Temple's inequality for Rydberg atoms with blockade on the complete bipartite graph of 2 + 4 sites

The bonds ⟨ij⟩ are 1–3, 1–4, 1–5, 1–6, 2–3, 2–4, 2–5, 2–6. Each atom is 0 or 1 (excited, at energy δ), and bonded atoms are never both excited. Each allowed flip has amplitude −g. Enclose the lowest eigenvalue E₀ for
  (a) g = 3; δ = −4
  (b) g = 1; δ = 4
  (c) g = 3; δ = −1

Bounds on energies and overlaps are rounded outwards (lower ones down, upper ones up). Percentages come from the rounded numbers as printed.

(a) No off-diagonal element is positive, so by Perron–Frobenius some ground state is nonnegative and has every symmetry. Up to the site permutations (3 4 5 6), (1 2) and (3 4), the amplitudes (with their weights) are ψ₁ on 000000 (1), ψ₂ on 100000 (2), ψ₃ on 001000 (4), ψ₄ on 110000 (1), ψ₅ on 001100 (6), ψ₆ on 001110 (4), ψ₇ on 001111 (1). The weight w counts the configurations that share an amplitude. H is symmetric for the squared norm Σ wψ², and ⟨H⟩ = Σ wψ(Hψ)/Σ wψ². On the amplitudes, H acts as
  (Hψ)₁ = −6ψ₂ − 12ψ₃
  (Hψ)₂ = −3ψ₁ − 4ψ₂ − 3ψ₄
  (Hψ)₃ = −3ψ₁ − 4ψ₃ − 9ψ₅
  (Hψ)₄ = −6ψ₂ − 8ψ₄
  (Hψ)₅ = −6ψ₃ − 8ψ₅ − 6ψ₆
  (Hψ)₆ = −9ψ₅ − 12ψ₆ − 3ψ₇
  (Hψ)₇ = −12ψ₆ − 16ψ₇

Delete row and column 6. What is left maps (5, 2, 5, 2, 4, 1) to (−72, −29, −71, −28, −62, −16), so none of its levels is below the smallest entry-by-entry ratio of the second vector to the first (Barta). By interlacing, the second level of these equations is at least β = −16. Then ⟨(H − E₀)(H − β)⟩ ≥ 0 gives E₀ ≥ ⟨H⟩ − σ²/(β − ⟨H⟩), for a state of variance σ² with ⟨H⟩ < β (Temple), while E₀ ≤ ⟨H⟩.

ψ = (0, 0, 1, 0, 1, 2, 4) has Hψ = (−12, 0, −13, 0, −26, −45, −88), and
  ⟨ψ|ψ⟩ = 4 + 6 + 16 + 16 = 42
  ⟨ψ|Hψ⟩ = −52 − 156 − 360 − 352 = −920
  ⟨Hψ|Hψ⟩ = 144 + 676 + 4056 + 8100 + 7744 = 20720
So ⟨H⟩ = −920/42 = −460/21 ≤ −21.9047 and σ² = 20720/42 − (920/42)² ≈ 13.5147. In terms of the three sums, Temple's bound is (β⟨ψ|Hψ⟩ − ⟨Hψ|Hψ⟩)/(β⟨ψ|ψ⟩ − ⟨ψ|Hψ⟩), so E₀ ≥ [−16·(−920) − 20720]/[−16·42 + 920] = −750/31 ≥ −24.1936.

ψ = (1, 0, 2, 0, 4, 8, 15) has Hψ = (−24, −3, −47, 0, −92, −177, −336), and
  ⟨ψ|ψ⟩ = 1 + 16 + 96 + 256 + 225 = 594
  ⟨ψ|Hψ⟩ = −24 − 376 − 2208 − 5664 − 5040 = −13312
  ⟨Hψ|Hψ⟩ = 576 + 18 + 8836 + 50784 + 125316 + 112896 = 298426
So ⟨H⟩ = −13312/594 = −6656/297 ≤ −22.4107 and σ² = 298426/594 − (13312/594)² ≈ 0.1579. Then E₀ ≥ [−16·(−13312) − 298426]/[−16·594 + 13312] ≥ −22.4354. This state's squared overlap with the ground state is at least (β − ⟨H⟩)/(β − E₀) (Eckart), and so by the lower bound at least 0.996.

Hence −22.4354 ≤ E₀ ≤ −22.4107, a gap of 0.39% of the trial energy's depth below the best unsymmetrized configuration (at −16). Numerically (uncertified) E₀ ≈ −22.4249, so the upper bound has 57% of the slack.

(b) Now
  (Hψ)₁ = −2ψ₂ − 4ψ₃
  (Hψ)₂ = −ψ₁ + 4ψ₂ − ψ₄
  (Hψ)₃ = −ψ₁ + 4ψ₃ − 3ψ₅
  (Hψ)₄ = −2ψ₂ + 8ψ₄
  (Hψ)₅ = −2ψ₃ + 8ψ₅ − 2ψ₆
  (Hψ)₆ = −3ψ₅ + 12ψ₆ − ψ₇
  (Hψ)₇ = −4ψ₆ + 16ψ₇

Delete row and column 1. What is left maps (1, 4, 1, 2, 1, 1) to (3, 10, 6, 6, 5, 12), so β = 5/2.

ψ = (4, 1, 1, 0, 0, 0, 0) has Hψ = (−6, 0, 0, −2, −2, 0, 0), and
  ⟨ψ|ψ⟩ = 16 + 2 + 4 = 22
  ⟨ψ|Hψ⟩ = −24
  ⟨Hψ|Hψ⟩ = 36 + 4 + 24 = 64
So ⟨H⟩ = −24/22 = −12/11 ≤ −1.0909 and σ² = 64/22 − (24/22)² ≈ 1.7190. Then E₀ ≥ [(5/2)·(−24) − 64]/[(5/2)·22 + 24] = −124/79 ≥ −1.5697.

ψ = (15, 3, 3, 1, 1, 0, 0) has Hψ = (−18, −4, −6, 2, 2, −3, 0), and
  ⟨ψ|ψ⟩ = 225 + 18 + 36 + 1 + 6 = 286
  ⟨ψ|Hψ⟩ = −270 − 24 − 72 + 2 + 12 = −352
  ⟨Hψ|Hψ⟩ = 324 + 32 + 144 + 4 + 24 + 36 = 564
So ⟨H⟩ = −352/286 = −16/13 ≤ −1.2307 and σ² = 564/286 − (352/286)² ≈ 0.4572. Then E₀ ≥ [(5/2)·(−352) − 564]/[(5/2)·286 + 352] = −1444/1067 ≥ −1.3534. This state's squared overlap with the ground state is at least 0.968.

Hence −1.3534 ≤ E₀ ≤ −1.2307, a gap of 10% of the trial energy's depth below the best unsymmetrized configuration (at 0). Numerically E₀ ≈ −1.2680, so the lower bound has 70% of the slack.

(c) Now
  (Hψ)₁ = −6ψ₂ − 12ψ₃
  (Hψ)₂ = −3ψ₁ − ψ₂ − 3ψ₄
  (Hψ)₃ = −3ψ₁ − ψ₃ − 9ψ₅
  (Hψ)₄ = −6ψ₂ − 2ψ₄
  (Hψ)₅ = −6ψ₃ − 2ψ₅ − 6ψ₆
  (Hψ)₆ = −9ψ₅ − 3ψ₆ − 3ψ₇
  (Hψ)₇ = −12ψ₆ − 4ψ₇

Delete row and column 5. What is left maps (2, 1, 1, 1, 1, 2) to (−18, −10, −7, −8, −9, −20), so β = −10.

ψ = (1, 0, 1, 0, 1, 1, 1) has Hψ = (−12, −3, −13, 0, −14, −15, −16), and
  ⟨ψ|ψ⟩ = 1 + 4 + 6 + 4 + 1 = 16
  ⟨ψ|Hψ⟩ = −12 − 52 − 84 − 60 − 16 = −224
  ⟨Hψ|Hψ⟩ = 144 + 18 + 676 + 1176 + 900 + 256 = 3170
So ⟨H⟩ = −224/16 = −14 and σ² = 3170/16 − (224/16)² = 2.125. Then E₀ ≥ [−10·(−224) − 3170]/[−10·16 + 224] = −465/32 ≥ −14.5313.

ψ = (8, 2, 9, 1, 10, 12, 14) has Hψ = (−120, −29, −123, −14, −146, −168, −200), and
  ⟨ψ|ψ⟩ = 64 + 8 + 324 + 1 + 600 + 576 + 196 = 1769
  ⟨ψ|Hψ⟩ = −960 − 116 − 4428 − 14 − 8760 − 8064 − 2800 = −25142
  ⟨Hψ|Hψ⟩ = 14400 + 1682 + 60516 + 196 + 127896 + 112896 + 40000 = 357586
So ⟨H⟩ = −25142/1769 ≤ −14.2125 and σ² = 357586/1769 − (25142/1769)² ≈ 0.1436. Then E₀ ≥ [−10·(−25142) − 357586]/[−10·1769 + 25142] ≥ −14.2467. This state's squared overlap with the ground state is at least 0.991.

Hence −14.2467 ≤ E₀ ≤ −14.2125, a gap of 0.33% of the trial energy's depth below the best unsymmetrized configuration (at −4). Numerically E₀ ≈ −14.2187, so the lower bound has 82% of the slack.